Covering a molecule with small reduced density matrices: 8 electrons in 7 orbitals of the triplet [CH2]OC[O] with its H5–C1–O2–C3 dihedral at 150°

The triplet C₂H₄O₂ (SMILES [CH2]OC[O], with its heavy atoms numbered from the left), turned about its C1–O2 bond so that the dihedral H5–C1–O2–C3 is 150° (from 134°). Bond lengths in Å: C1–O2 1.36; C1–H6 1.08. We keep 8 electrons in 7 localized ROHF/6-31G orbitals of the triplet, and freeze the other 24. Filled in the mean field: 1 = σ(C1–O2), 2 = σ(C1–H6), 3 = p(O2). Half filled: 4 = p(O4), 5 = p(C1). Empty: 6 = σ*(C1–O2), 7 = σ*(C1–H6).

H = Σ h_pq E_pq + ½ Σ (pq|rs)(E_pq E_rs − δ_qr E_ps), where E_pq = a_p†a_q + b_p†b_q, and a and b annihilate up and down electrons. Our bounds are for this finite model, defined by these rounded integrals, with h_pq = h_qp, (pq|rs) = (qp|rs) = (rs|pq) and all others zero. Repulsion integrals under 10 were replaced by their mean field. All energies are in millihartree.
h11 = −4513, h22 = −3433, h33 = −3632, h44 = −2092, h55 = −3038, h66 = −3251, h77 = −2507, h12 = −132, h13 = 5, h14 = −2, h15 = 12, h16 = 181, h17 = 8, h23 = 15, h24 = −6, h25 = 20, h26 = −145, h27 = −371, h34 = −23, h35 = 48, h45 = −8, h46 = 2, h47 = −4, h56 = 24, h57 = −3, h67 = −82
(11|11) = 829, (11|22) = 390, (11|33) = 637, (11|44) = 218, (11|55) = 465, (11|66) = 706, (11|77) = 397, (22|22) = 701, (22|33) = 295, (22|44) = 208, (22|55) = 469, (22|66) = 440, (22|77) = 645, (33|33) = 706, (33|44) = 222, (33|55) = 379, (33|66) = 554, (33|77) = 299, (44|44) = 730, (44|55) = 186, (44|66) = 206, (44|77) = 205, (55|55) = 542, (55|66) = 497, (55|77) = 456, (66|66) = 674, (66|77) = 444, (77|77) = 644
(12|12) = 11, (13|13) = 64, (15|15) = 18, (16|16) = 177, (17|17) = 14, (25|25) = 43, (26|26) = 28, (27|27) = 157, (35|35) = 58, (36|36) = 26, (56|56) = 33, (57|57) = 26, (67|67) = 26
(11|12) = 15, (11|16) = −105, (11|17) = −16, (11|26) = 44, (11|27) = 90, (11|34) = 14, (11|35) = −43, (11|56) = −18, (11|57) = 13, (11|67) = 17, (22|16) = 83, (22|17) = 27, (22|24) = 10, (22|35) = 57, (22|56) = 12, (22|57) = −13, (33|16) = −150, (33|17) = −16, (33|26) = 32, (33|27) = 51, (33|34) = 15, (33|35) = −108, (33|56) = −13, (33|67) = 16, (44|16) = −10, (44|26) = 12, (44|34) = −21, (44|35) = −11, (55|12) = 10, (55|13) = −10, (55|15) = −12, (55|16) = 67, (55|25) = −20, (55|27) = 103, (55|35) = 54, (55|67) = −11, (66|12) = 11, (66|16) = −34, (66|17) = −12, (66|26) = 27, (66|27) = 108, (66|34) = 12, (66|35) = −13, (66|57) = 11, (77|16) = 81, (77|17) = 22, (77|27) = −13, (77|35) = 52
(12|16) = 12, (12|26) = 15, (12|27) = 13, (12|67) = 12, (13|25) = 12, (13|36) = −25, (13|56) = 27, (15|16) = −11, (15|25) = 12, (15|36) = 14, (15|56) = 17, (16|17) = 12, (16|27) = 33, (16|35) = 76, (16|67) = −12, (17|26) = 11, (17|67) = 15, (23|25) = 12, (25|56) = 14, (25|57) = 27, (26|67) = 21, (27|35) = 18, (27|57) = 10, (27|67) = −10

We want to raise a lower bound on the energy E of the lowest triplet by treating small clusters of orbitals exactly. Which clusters should they be, and how much does it matter that they agree where they overlap? The variational 2-RDM (two-electron reduced density matrix) lower bound, or bootstrap, is a semidefinite program. Its unknowns are the one- and two-body moments (expectation values), and it minimizes ⟨H⟩ under conditions that the true state meets. The moments that it finds, the minimizer, need not be those of any state. They can be taken real, and averaged over spin rotations. For an open shell, averaging over rotations makes the program smaller but the bound weaker. We start with the sum rules ⟨N⟩ = 8, ⟨E_pq N⟩ = 8⟨E_pq⟩ and ⟨S²⟩ = 2, and with ⟨O†O⟩ ≥ 0 for every O that removes two electrons (the P condition), adds two (Q) or moves one (G). At each step we try several further conditions, and keep the cheapest that gains at least nine tenths as much as the best.

For orbital 1, say, α1 = a1†a1, β1 = b1†b1, α1′ = 1 − α1, n1 = E11, m1 = 2 − n1, q1 = n1 − 1, S1 is its spin, and z1, s1 and d1 project on zero, single and double occupation. A configuration lists the number of electrons in each orbital. The upper bound comes from a trial state, here the lowest triplet eigenvector, at −16960.740. Its main configurations, with their weights rounded down, are 2221100 97.7%, 2021102 0.73%, 0221120 0.54%, 1211210 0.34%, 2121101 0.21%, 2211200 0.15%. Numbers are computed in floating point unless they are called proved. Proved bounds are rounded outwards. Unproved energies and gains can be off by 1 in their last digit, as we round them so that they add up. Working uses the printed numbers, an expectation value given without working uses the unrounded moments, and a 0 may be a small number rounded.

Step 1. P, Q and G give −16966.950, which leaves a gap of 6.210. We show a few of the moments, rounded, in units of 10⁻⁴. We mostly pick ones that differ a lot from the trial state's, or that a test below depends on.
moment | meaning | trial state | minimizer
d7 | σ*(C1–H6) doubly occupied | 75 | 102
m1q4 | holes in σ(C1–O2) times excess electrons in p(O4) | 0 | 66
m3q4 | holes in p(O2) times excess electrons in p(O4) | 0 | 37
S1·S4 | spin correlation of σ(C1–O2) and p(O4) | −1 | 25
S4·S7 | spin correlation of p(O4) and σ*(C1–H6) | 3 | 36
E72² | a pair from σ(C1–H6) to σ*(C1–H6) | −1710 | −1857
E61E53 | electrons from σ(C1–O2) to σ*(C1–O2) and from p(O2) to p(C1) | −814 | −927
Against the trial state, the minimizer changes the terms of H that move no electrons by +6.90. Among the others, it saves most on moving a pair from σ(C1–H6) to σ*(C1–H6) (−2.31), then two electrons from σ(C1–O2) and p(O2) to p(C1) and σ*(C1–O2) (−2.00), then an electron from σ(C1–H6) to σ*(C1–O2) (−1.57).

Erdahl's T1 condition is ⟨O†O + OO†⟩ ≥ 0 for any sum O of products of three annihilators. The three-body terms cancel. T2 is like T1, but for products of a creator followed by two annihilators. The negative eigenvalues of the whole T1 matrix, over spin orbitals, add up to −1085 in those units, with most weight on products of the orbitals 257 (16%), 247 (10%), 156 (10%) and 267 (6%). Those of T2 add up to −4954, led by 2†25 (5%), 6†56 (4%), 5†27 (3%) and 7†57 (3%).

To find the numbered tests, we scan thousands of simple inequalities at the minimizer, and pick a few that it breaks, favouring short ones with a large estimated gain.

(1) X = α4 + β4 − α1′ − α3′ takes integer values, so X(X − 1) ≥ 0.
⟨½X(X − 1)⟩ = ⟨α1′ + α3′ + α1′α3′ − α1′α4 − α1′β4 − α3′α4 − α3′β4 + α4β4⟩ = 91 + 42 + 9 − 53 − 70 − 32 − 28 + 25 = −16, which is impossible. The trial state gives 7.2.

(2) The spin of p(O4) can couple to σ*(C1–H6) only while that holds one electron, and S4·S7 is −¾ in a singlet and ¼ in a triplet. So S4·S7 ≤ ¼ s7.
⟨¼ s7 − S4·S7⟩ = ¼(4) − 36 = −35, which is impossible. The trial state gives 4.3.

We can ask that a few orbitals have a positive reduced density matrix, with only the electron numbers and spins that the other orbitals can complete. Its higher moments are new unknowns, shared with any other condition on those orbitals.
A condition's cost is its number of Lagrange multipliers: one for an equation or inequality, and r(r + 1)/2 for each spin block with r rows, which makes 3724 for P, Q and G. Its least eigenvalue is that of its matrix at the current minimizer, in the moments' units, with a row for each distinct product of operators. Its gain is the rise in the bound when we add it and solve again. A density matrix has a row for each allowed state. Higher moments are chosen to make the least eigenvalue as large as possible, even where kept conditions share them.
We rank the small sets of orbitals by an estimate of their gain, and try the leading ones and a few others. Once we have kept two sets of four orbitals, we rank only sets of three, and try a set of four only if a test points to it or it was a runner-up in the last step.
condition | cost | least eigenvalue | gain
density matrix of {4,7} | 15 | −18 | 0.019
density matrix of {1,3,4} | 104 | −1.4 | 0.152
density matrix of {2,4,6} | 104 | −3.3 | 0.221
density matrix of {2,5,7} | 104 | −3.5 | 1.183
density matrix of {2,6,7} | 104 | −1.8 | 1.013
density matrix of {3,4,7} | 104 | −4.5 | 0.033
density matrix of {1,2,6,7} | 878 | −0.72 | 2.743
density matrix of {2,5,6,7} | 878 | −1.2 | 2.936
We keep the density matrix of {2,5,6,7}, and the gap falls to 3.274.

T2′ extends T2 by letting each of its two squares add its own single annihilators, on any of the same orbitals, to O. Braces limit O to some orbitals. Doublet or quartet limits O to that spin. An independent density matrix keeps its higher moments to itself, which matters only if it has two or more orbitals in common with another. Three-positivity is ⟨O†O⟩ ≥ 0 for every O with terms of degree one and three, with the three-body moments as new unknowns.
How much of that density matrix was needed? Each of these follows from it, and is tried in its place.
condition | cost | least eigenvalue | gain | part of its gain
T1 on {2,5,6,7} | 220 | −47 | 1.873 | 64%
quartet T2 on {2,5,6,7} | 300 | −28 | 1.020 | 35%
density matrices of {2,5,6}, {2,5,7}, {2,6,7} and {5,6,7} | 416 | −3.5 | 2.054 | 70%
independent density matrices of {2,5,6}, {2,5,7}, {2,6,7} and {5,6,7} | 416 | – | 2.008 | 68%
T2′ on {2,5,6,7} | 2928 | −61 | 2.603 | 89%
T1 on {2,5,6,7} plus T2′ on {2,5,6,7} | 3148 | – | 2.625 | 89%
three-positivity on {2,5,6,7} | 5732 | −66 | 2.869 | 98%

Step 2.
moment | meaning | trial state | minimizer
d6 | σ*(C1–O2) doubly occupied | 59 | 81
m2q4 | holes in σ(C1–H6) times excess electrons in p(O4) | 1 | 53
S2·S4 | spin correlation of σ(C1–H6) and p(O4) | 5 | 31
S4·S7 | spin correlation of p(O4) and σ*(C1–H6) | 3 | 30
E51E63 | electrons from σ(C1–O2) to p(C1) and from p(O2) to σ*(C1–O2) | 247 | 131

(3) X = β4 + α7 − α2′ takes integer values, so X(X − 1) ≥ 0.
⟨½X(X − 1)⟩ = ⟨α2′ − α2′β4 − α2′α7 + β4α7⟩ = 103 − 75 − 87 + 46 = −13, which is impossible. The trial state gives 7.1.

(4) W = S1·S6 − S3·S6 vanishes unless σ*(C1–O2) has an unpaired electron. If only orbital 1 has one too, W ≥ −¾, and if only 3 has, W ≥ −¼. If both have, W is 0 in the quartet and ±½√3 in the doublets. So, rounding down, W ≥ −⅞ s6.
⟨⅞ s6 + S1·S6 − S3·S6⟩ = ⅞(27) + (−25) − 9 ≈ −10.4, which is impossible. The trial state gives 12.3.

condition | cost | least eigenvalue | gain if independent | gain
density matrix of {1,3,5} | 104 | −1.5 | – | 0.177
density matrix of {1,3,6} | 104 | −0.52 | – | 0.149
density matrix of {1,4,6} | 104 | −2.9 | – | 0.125
density matrix of {1,5,6} | 104 | −2.1 | 0.499 | 0.502
density matrix of {2,3,7} | 104 | −0.12 | 0.001 | 0.001
density matrix of {2,4,7} | 104 | −3.5 | 0.079 | 0.103
density matrix of {1,2,5,6} | 878 | −0.75 | 1.118 | 1.192
density matrix of {1,2,6,7} | 878 | −0.39 | 0.955 | 1.029
density matrix of {1,3,5,6} | 878 | −0.76 | 1.129 | 1.174
We keep the density matrix of {1,2,5,6}, and the gap falls to 2.082.

Step 3.
moment | meaning | trial state | minimizer
z1 | σ(C1–O2) empty | 57 | 62
S1·S4 | spin correlation of σ(C1–O2) and p(O4) | −1 | 28
S3·S4 | spin correlation of p(O2) and p(O4) | 13 | −17
E53 | an electron from p(O2) to p(C1) | 376 | 365
E51E63 | electrons from σ(C1–O2) to p(C1) and from p(O2) to σ*(C1–O2) | 247 | 63

The negative eigenvalues of T1 add up to −625, led by 247 (13%), 146 (10%), 257 (10%) and 237 (6%). Those of T2 add up to −2803, led by 2†25 (3%), 4†27 (3%), 5†27 (3%) and 4†16 (3%).

(5) The spin of p(O4) can couple to σ(C1–O2) only while that holds one electron. So S1·S4 ≤ ¼ s1.
⟨¼ s1 − S1·S4⟩ = ¼(45) − 28 = −16.75, which is impossible. The trial state gives 12.8.

condition | cost | least eigenvalue | gain if independent | gain
density matrix of {1,4} | 15 | −8.7 | – | 0.012
density matrix of {1,3,6} | 104 | −0.34 | 0.035 | 0.100
density matrix of {1,4,6} | 104 | −3.3 | 0.102 | 0.103
density matrix of {1,4,7} | 104 | −2.9 | – | 0.039
density matrix of {2,4,7} | 104 | −3.1 | 0.073 | 0.103
density matrix of {1,3,5,6} | 878 | −0.37 | 0.506 | 0.678
We keep the density matrix of {1,3,5,6}, and the gap falls to 1.404.

Step 4.
moment | meaning | trial state | minimizer
S1·S4 | spin correlation of σ(C1–O2) and p(O4) | −1 | 33
S3·S4 | spin correlation of p(O2) and p(O4) | 13 | −24
S4·S6 | spin correlation of p(O4) and σ*(C1–O2) | 4 | 37
E61² | a pair from σ(C1–O2) to σ*(C1–O2) | −1469 | −1496
E61E53 | electrons from σ(C1–O2) to σ*(C1–O2) and from p(O2) to p(C1) | −814 | −839
Against the trial state, the minimizer changes the terms of H that move no electrons by +2.61. Among the others, it saves most on moving a pair from σ(C1–O2) to σ*(C1–O2) (−0.48), then two electrons from σ(C1–O2) and p(O2) to p(C1) and σ*(C1–O2) (−0.45), then a pair from σ(C1–H6) to σ*(C1–H6) (−0.44).

(6) This tests the spins and occupations of σ(C1–O2), p(O4) and σ*(C1–O2) with the T1 operators u = a1b4a6, v = a1a4b6 and w = b1a4a6, writing (u,v) for ⟨u†v + vu†⟩.
(u,u) = ⟨α1β4α6 + α1′β4′α6′⟩ = ⟨α1′ − α1′β4 − α1′α6 + β4α6⟩ = 83 − 55 − 80 + 36 = −16, which is already impossible
(v,v) = ⟨α1α4β6 + α1′α4′β6′⟩ = ⟨α1′ − α1′α4 − α1′β6 + α4β6⟩ = 83 − 33 − 62 + 36 = 24
(w,w) = ⟨β1α4α6 + β1′α4′α6′⟩ = ⟨β1′ − β1′α4 − β1′α6 + α4α6⟩ = 83 − 55 − 62 + 61 = 27
(u,v) = ⟨−a4†b6†b4a6⟩ = 25
(u,w) = ⟨−a1†b4†b1a4⟩ = 22
(v,w) = ⟨−a1†b6†b1a6⟩ = −17
For O = 2u − v − w, (O,O) = 4(−16) + 24 + 27 − 4(25) − 4(22) + 2(−17) = −235, which is impossible. The trial state gives 24.8.

condition | cost | least eigenvalue | gain if independent | gain
density matrix of {1,2,7} | 104 | −0.08 | 0.004 | 0.019
density matrix of {1,4,6} | 104 | −4.1 | 0.026 | 0.026
density matrix of {2,4,7} | 104 | −2.7 | 0.052 | 0.075
density matrix of {4,6,7} | 104 | −3.2 | 0.023 | 0.024
We keep the density matrix of {2,4,7}, and the gap falls to 1.329.

Step 5.
moment | meaning | trial state | minimizer
d6 | σ*(C1–O2) doubly occupied | 59 | 64
S1·S4 | spin correlation of σ(C1–O2) and p(O4) | −1 | 36
S4·S6 | spin correlation of p(O4) and σ*(C1–O2) | 4 | 39
E61² | a pair from σ(C1–O2) to σ*(C1–O2) | −1469 | −1495
E61E53 | electrons from σ(C1–O2) to σ*(C1–O2) and from p(O2) to p(C1) | −814 | −837

The negative eigenvalues of T1 add up to −459, led by 146 (19%), 257 (12%), 247 (8%) and 237 (6%). Those of T2 add up to −1760, led by 4†16 (6%), 5†27 (5%), 2†25 (4%) and 6†46 (4%).

(7) The spin of p(O4) can couple to σ*(C1–O2) only while that holds one electron. So S4·S6 ≤ ¼ s6.
⟨¼ s6 − S4·S6⟩ = ¼(50) − 39 = −26.5, which is impossible. The trial state gives 8.3.

condition | cost | least eigenvalue | gain if independent | gain
density matrix of {4,6} | 15 | −13 | – | 0.013
density matrix of {1,4,6} | 104 | −4.4 | 0.069 | 0.069
density matrix of {2,3,5} | 104 | −0.47 | 0.007 | 0.017
density matrix of {3,4,6} | 104 | −3.3 | 0.013 | 0.014
density matrix of {4,5,6} | 104 | −3.4 | 0.014 | 0.016
density matrix of {4,6,7} | 104 | −3.4 | 0.014 | 0.015
The last addition has raised the gain of the density matrix of {1,4,6} from 0.026 to 0.069. We keep the density matrix of {1,4,6}, and the gap falls to 1.260.

These five additions cost 2842. Leaving out each addition in turn would lose 2.106, 0.677, 0.486, 0.118 and 0.069. For comparison, P, Q and G would leave 2.670 with the density matrices of all triples at a cost of 3640, or 1.527 with all of T1 at a cost of 6958, or 0.084 with all of T2′ at a cost of 74781.

For the member of the multiplet with Sz = S, which S₊ annihilates, instead of the average over rotations, P, Q and G alone would cost 10675 and leave an energy gap of 1.935.

For the conditions that we kept, the Lagrange multipliers write H as a constant plus terms with nonnegative expectation values (a sum-of-squares certificate, too long to print). Rounding them and the trial state, checking in exact arithmetic and rounding the result outwards proves −16962.001 ≤ E ≤ −16960.740.
Evaluating the certificate in the trial state shows where the remaining gap is, rounded so as to add up: 0.094 in P, 0.187 in Q, 0.437 in G, 0.194 in the density matrix of {2,5,6,7}, 0.203 in the density matrix of {1,2,5,6}, 0.093 in the density matrix of {1,3,5,6}, 0.041 in the density matrix of {2,4,7} and 0.011 in the density matrix of {1,4,6}.